H₂⁺ at a bond length of 10 in a spheroidal cavity, lowest πu state: a moment bootstrap for the energy, and which identities to add

An electron moves around two fixed nuclei on the z axis: A, of charge 1, at z = −5, and B, of charge 1, at z = 5. Its distances are a from A and b from B. A hard wall confines it to a + b ≤ 15. E is the lowest level with angular momentum 1 about the z axis. In atomic units, without the constant Coulomb energy between A and B,
  H = −∇²/2 + V, with V = −1/a − 1/b.
A large variational calculation gives E ≈ −0.094713 (computed). The task is to prove a lower bound without a basis set.

Use the prolate spheroidal coordinates λ = (a + b)/10 and μ = (a − b)/10, and let p = λ² − μ², so that 1 ≤ λ ≤ 3/2, −1 ≤ μ ≤ 1 and V = −2λ/(5p). The lowest state is unique and has no nodes beyond those that its symmetry forces, so it is χ times a function of λ and μ that is even in μ, where χ = x + iy. As ∇²χ = 0, ∇²(χf) = χΔf, where Δf = ∇²f + 2∇χ·∇f/χ. Then
  |∇λ|² = (λ² − 1)/(25p), |∇μ|² = (1 − μ²)/(25p), ∇λ·∇μ = 0, Δλ = 4λ/(25p), Δμ = −4μ/(25p).

Let ψ be the lowest state, ⟨X⟩ the mean of X with weight |ψ|², and g = ∇ ln(ψ/χ). For any function f, ⟨f(H − E)⟩ = 0, which after integrating by parts reads
  ⟨f|g|²/2 + f(V − E) − Δf/4⟩ = 0.
For any vector field Y, integrating by parts gives
  ⟨Y·g + div Y/2⟩ = 0,
where div includes the weight |χ|², so that div(h∇v) = ∇h·∇v + hΔv. Here Y and ∇f must stay bounded near the charges, have no jumps, and grow at most like a power, so that no boundary term is left. The bootstrap keeps a few of these identities, forgets that they come from a wave function, and allows any probability distribution of the configuration and of g that satisfies them. The bound is the lowest energy of any allowed distribution. An identity that this distribution already satisfies can't improve it alone. One that it violates may not either, if other distributions tie with it. To prove a bound, add the identities with multipliers, so that f and Y become sums. Completing the square in g gives
  ⟨f(V − E) − Δf/4 + div Y/2 − |Y|²/(2f)⟩ ≤ 0, provided that f ≥ 0.
So if the function in these brackets is nowhere negative with E₀ in place of E, then (E − E₀)⟨f⟩ ≥ 0, and E ≥ E₀. “Proved” means that this was verified rigorously for all configurations by Bernstein subdivision. Proved bounds are rounded down, and the gaps and their percentages come from the bounds and E as printed. Limits are for ε → 0⁺, and a vanishing probability can still add to a mean that is large there. The distributions are rounded, so they meet even the kept identities only to within about 3% of their terms.

Each round scans a list of 26 simple identities for single additions, taking each f with its matching Y. It also looks for groups, by adding all the identities up to some degree and, if they gain, dropping the least useful in turn. It sets aside additions that gain too little, are numerically doubtful, or would bring more than 6 new identities or 17 in all. Of the rest it keeps the one with the largest estimate of ln(old gap/new gap)/(n + 1), even if another has a better bound. Here n is the number of identities added, and the gap is to the computed E. Any other additions shown are picked afterwards, and only if their bounds are worse and don't nearly tie. The tests on the distributions also come afterwards, and play no part in the choice.

Start with (1) and (2):
  (1) f = 1: ⟨|g|²⟩/2 − 2⟨λ/p⟩/5 − E = 0.
  (2) Y = ∇λ: ⟨∇λ·g⟩ + 2⟨λ/p⟩/25 = 0.
With f = 1 and Y = 5∇λ, E ≥ −0.5 is proved, which leaves a gap of 0.41 to the computed E.
The allowed distribution with the lowest energy is about this one (computed), which no wave function has:
  probability 0.73 at λ = 1.2, μ = 1 (on the axis, 1.0 from B), with g = −5∇λ
  probability 0.27 at λ = 1.3, μ = 1 (on the axis, 1.5 from B), with g = −5∇λ

Round 1. Some of the candidate identities, tested on this distribution with E = −0.5:
  (3) Y = μ∇μ: ⟨μ∇μ·g⟩ + ⟨1/p⟩/50 − ⟨μ²/p⟩/10 = 0.
    Here the left side is 0 + 0.041 − 0.205 ≈ −0.164.
  (4) Y = λ∇λ: ⟨λ∇λ·g⟩ + ⟨λ²/p⟩/10 − ⟨1/p⟩/50 = 0.
    Here the left side is −0.245 + 0.305 − 0.041 ≈ 0.019.
Adding identities to those kept so far would give (computed):
  (3): E ≥ −0.24
  (4): no gain (meaning under about 1% of what is left to gain)
Keep (3). With f = 1 and Y = 3∇λ − 2.5μ∇μ, E ≥ −0.243 is proved, which leaves a gap of 0.15.
The allowed distribution with the lowest energy is about this one (computed), which no wave function has:
  probability 1 at λ = 1.382, μ = 0.67 (3.6 from B), with g = −3∇λ + 1.68∇μ

Round 2. Some of the candidate identities, tested on this distribution with E = −0.243:
  (5) f = μ²: ⟨μ²|g|²⟩/2 − ⟨1/p⟩/50 + ⟨μ²/p⟩/10 − 2⟨λμ²/p⟩/5 − E⟨μ²⟩ = 0.
    Here the left side is 0.060 − 0.014 + 0.031 − 0.170 + 0.109 ≈ 0.016.
  (6) Y = μ²∇λ: ⟨μ²∇λ·g⟩ + 2⟨λμ²/p⟩/25 = 0.
    Here the left side is −0.0335 + 0.0340 ≈ 0.0005.
  (7) Y = λμ∇μ: ⟨λμ∇μ·g⟩ + ⟨λ/p⟩/50 − ⟨λμ²/p⟩/10 = 0.
    Here the left side is 0.0235 + 0.0189 − 0.0425 ≈ −0.0001.
  (8) f = λ²: ⟨λ²|g|²⟩/2 + ⟨1/p⟩/50 − ⟨λ²/p⟩/10 − 2⟨λ³/p⟩/5 − E⟨λ²⟩ = 0.
    Here the left side is 0.255 + 0.014 − 0.131 − 0.723 + 0.464 ≈ −0.121.
  (9) Y = λ²∇λ: ⟨λ²∇λ·g⟩ + 3⟨λ³/p⟩/25 − ⟨λ/p⟩/25 = 0.
    Here the left side is −0.143 + 0.217 − 0.038 ≈ 0.036.
  (10) f = λ³: ⟨λ³|g|²⟩/2 + 3⟨λ/p⟩/50 − 9⟨λ³/p⟩/50 − 2⟨λ⁴/p⟩/5 − E⟨λ³⟩ = 0.
    Here the left side is 0.352 + 0.057 − 0.325 − 0.999 + 0.641 ≈ −0.274.
  (11) Y = λ³∇λ: ⟨λ³∇λ·g⟩ + 7⟨λ⁴/p⟩/50 − 3⟨λ²/p⟩/50 = 0.
    Here the left side is −0.197 + 0.350 − 0.078 ≈ 0.075.
  (4) as above.
    Here the left side is −0.103 + 0.131 − 0.014 ≈ 0.014.
Adding identities to those kept so far would give (computed):
  (5) and (6): E ≥ −0.236
  (7), (8) and (9): E ≥ −0.174
  (7): no gain
  (10) and (11): E ≥ −0.227
  (4): E ≥ −0.238
Keep (7), (8) and (9). Leaving one of them out would give, for example (computed):
  (7) and (9) alone: E ≥ −0.235
  (7) and (8) alone: E ≥ −0.231
With f = 1 − 0.444λ² and Y = (2.7 − 1.2λ²)∇λ + (2.4λμ − 3.6μ)∇μ, E ≥ −0.176 is proved, which leaves a gap of 0.081.
One more round was tried, but did not end in a better proved bound.

With 6 identities, the gap is 20% of the first one.